A lower bound on the ⁶S° energy of Te⁴⁷⁺, starting from three moments of the distance between electrons

In Te⁴⁷⁺, N = 5 electrons move around a fixed nucleus of charge Z = 52. In atomic units their nonrelativistic Hamiltonian is H = Σ h_i + Σ 1/r_ij, with h = −½∇² − Z/r and the second sum over the 10 pairs. We bound E, the lowest energy with total spin S = 5/2, orbital angular momentum L = 0 and odd parity, in the continuum and not just in a basis set. H conserves those and the z components of S and L, so we fix them all. States and levels of H always mean those of this sector. Working is shown rounded, but the final bounds have been verified in interval arithmetic from the exact integrals. Bounds on E are rounded outwards, and the windows between them come from the printed numbers. Some other working uses unrounded values, so its last digits may not match, and a number printed as zero may only be small.

Shells and pairs
The levels of h are −Z²/2n², which is −1352 for the K shell (1s) and −338 for the L shell (2s and 2p). Call everything orthogonal to them external, or X. There h ≥ −Z²/18 = −150.2. All the spins are parallel, so the K shell holds at most one electron. The lowest occupation of the shells is KL⁴, with a one-electron energy of −Z² = −2704. Its only ⁶S° term comes from the configuration 1s 2s 2p³.

The mean of any function of r₁₂ in a pair state is a combination of the direct and exchange radial integrals F^k and G^k of its k-th Legendre component. For Z = 1 these are:
integral | r₁₂ | 1/r₁₂ | 1/r₁₂²
F⁰(1s,2s) | 1007/162 | 17/81 | 0.09007
G⁰(1s,2s) | −896/19683 | 16/729 | 512/10935
F⁰(1s,2p) | 2549/486 | 59/243 | 0.08833
G¹(1s,2p) | −896/2187 | 112/2187 | 256/3645
F⁰(2s,2p) | 2001/256 | 83/512 | 17/420
G¹(2s,2p) | −837/256 | 45/512 | 3/56
F⁰(2p,2p) | 1815/256 | 93/512 | 11/210
F²(2p,2p) | −165/256 | 45/512 | 2/21

They scale as 1/Z, Z and Z². Here are the pair states at Z = 52, with the mean number of pairs that the ⁶S° term has in each.
pair | number | integrals | ⟨r₁₂⟩ | ⟨1/r₁₂⟩ | ⟨1/r₁₂²⟩
1s2s ³S | 1 | F⁰ − G⁰ | 0.1204 | 9.772 | 116.9
1s2p ³P° | 3 | F⁰ − (1/3)G¹ | 0.1035 | 11.74 | 175.5
2s2p ³P° | 3 | F⁰ − (1/3)G¹ | 0.1713 | 6.906 | 61.16
2p² ³P | 3 | F⁰ − (1/5)F² | 0.1388 | 8.531 | 90.13

The upper bound
Summed over the pairs, the repulsion is 9.772 + 3·11.74 + 3·6.906 + 3·8.531 = 91.3, so the hydrogenic state has the energy −2612.7. With Z − q in place of Z in its orbitals, it has −(Z² − q²) + 1.756(Z − q). That is least at q = 0.878, and gives E ≤ −2613.4. Hydrogenic orbitals with the separate charges 51.9 for 1s, 51.1 for 2s and 50.3 for 2p, made orthogonal in order of n, give E ≤ −2613.9.

A first lower bound
Bazley's inequality says that 1/r₁₂ ≥ Π(Π r₁₂ Π)⁻¹Π for any projector Π on pair states. For each pair we may choose Π according to where the other electrons are, since that commutes with everything that acts on the pair. Take Π to project on the KL or LL pair states, whichever makes the number of K electrons 1, and Π = 0 if neither does. The resulting Hamiltonian conserves the occupation of the shells. With one K electron, each pair within the K and L shells keeps a repulsion of 1/⟨r₁₂⟩. All other pairs keep nothing.

In KL⁴ the repulsion kept is 8.305 + 3·9.663 + 3·5.839 + 3·7.203 = 76.4, which gives an energy of −2627.6. In KL³X, the K and L electrons must have spin 2. Of such terms, 1s 2s 2p² ⁵P keeps the least repulsion, 8.305 + 2·9.663 + 2·5.839 + 7.203 = 46.5. In the same way, each other occupation that occurs in the sector has a floor under its energy.
occupation | one-electron energy ≥ | lowest term | repulsion kept | floor
KL³X | −2516.2 | 1s 2s 2p² ⁵P | 46.5 | −2469.7
KL²X² | −2328.4 | 1s 2s 2p ⁴P° | 23.8 | −2304.6
L⁴X | −1502.2 | – | 0 | −1502.2
L³X² | −1314.4 | – | 0 | −1314.4
Of the remaining occupations that symmetry doesn't rule out, KLX³ has the lowest floor, −2132.4.
Every floor is higher, so E ≥ −2627.6.

Spending the spare energy
The other occupations have energy to spare, and we can trade it for more repulsion in the lowest one. Write V = 1/r₁₂, W = Π(Π r₁₂ Π)⁻¹Π and Q = 1 − Π. Bazley's inequality loses Δ = ΠVΠ − W. For any operator Y, expanding (1 − r₁₂Y)†V(1 − r₁₂Y) ≥ 0 gives V ≥ Y + Y† − Y†r₁₂Y. With Y = (1 − τ)W + τVΠ, that is V ≥ ΠVΠ − (1 − τ)²Δ + τ(QVΠ + ΠVQ). The last term takes the pair out of Π, and we remove it by completing a square with any κ > 0:
V ≥ ΠVΠ − (1 − τ)²Δ − τ²σ²/κ − κQ, where σ² = ΠV²Π − (ΠVΠ)².
The best τ is Δκ/(Δκ + σ²), which recovers τΔ. In return, a pair that is outside Π now attracts with strength κ. We use this only where the other electrons' shells are those of KL⁴ less a pair in Π, with its own κ and τ for KL and LL pairs, and keep Bazley's inequality elsewhere.

For example, 1s2p ³P° has Δ = 11.74 − 1/0.1035 = 2.07 and σ² = 175.5 − 11.74² = 37.8. For small κ a class of pairs recovers about κΔ²/σ². Q can be divided as well. Let a pair with both electrons external pay κ′ in place of κ. If σ′² is the share of σ² that comes from such states, then σ²/κ becomes (σ² − σ′²)/κ + σ′²/κ′. Finding σ′² takes further exact integrals, beyond the three moments. Summed over the pairs:
pairs | Δ | σ² | σ′² | Δ²/σ²
KL | 7.69 | 135 | 38.2 | 0.44
LL | 7.19 | 92.5 | 42.2 | 0.56

Each other occupation pays for every pair whose removal leaves the same shells as removing a pair from KL⁴. Its spare energy, the height of its floor above −2627.6, has to cover both that payment and the gain in the bound.
occupation | spare energy | payment
KL³X | 157.9 | κ_KL + 3κ_LL
KL²X² | 322.9 | κ′_LL
L⁴X | 1125 | 4κ_KL
L³X² | 1313 | κ′_KL

The occupation with the least to spare for each payment is KL³X. A unit of its spare energy buys at first 0.44 from KL pairs or 0.56/3 = 0.19 from LL pairs, if κ′ = κ. We optimize the prices in several forms, to two digits, and note which occupation has the least left over.
form | κ_KL | κ_LL | κ′_KL | κ′_LL | least left over | gain
all equal | 36 | 36 | 36 | 36 | KL³X | 10.5
only KL pairs | 150 | 0 | 150 | 0 | KL³X | 6.9
only LL pairs | 0 | 50 | 0 | 50 | KL³X | 5.7
κ′ = κ in each class | 65 | 27 | 65 | 27 | KL³X | 10.9
all free | 67 | 26 | 1300 | 310 | KL³X | 12.0

The proof
KL pairs: σ²/κ is 96.5/67 + 38.2/1300 = 1.47, so take τ = 0.84 ≈ 7.69/(7.69 + 1.47). The loss is 0.16²·7.69 + 0.84²·1.47 = 1.23.
LL pairs: σ²/κ is 50.3/26 + 42.2/310 = 2.07, so take τ = 0.78 ≈ 7.19/(7.19 + 2.07). The loss is 0.22²·7.19 + 0.78²·2.07 = 1.61.
So KL⁴ keeps a repulsion of 91.3 − 2.8 = 88.5, for an energy of −2615.5. After paying, the lowest other floors are −2469.7 − 67 − 3·26 = −2614.7 for KL³X, −2304.6 − 310 = −2614.6 for KL²X² and −1314.4 − 1300 = −2614.4 for L³X².

Result
−2615.6 ≤ E ≤ −2613.9. The window of 1.7 is 1.9% of the hydrogenic state's repulsion, where Bazley's inequality alone left 13.7.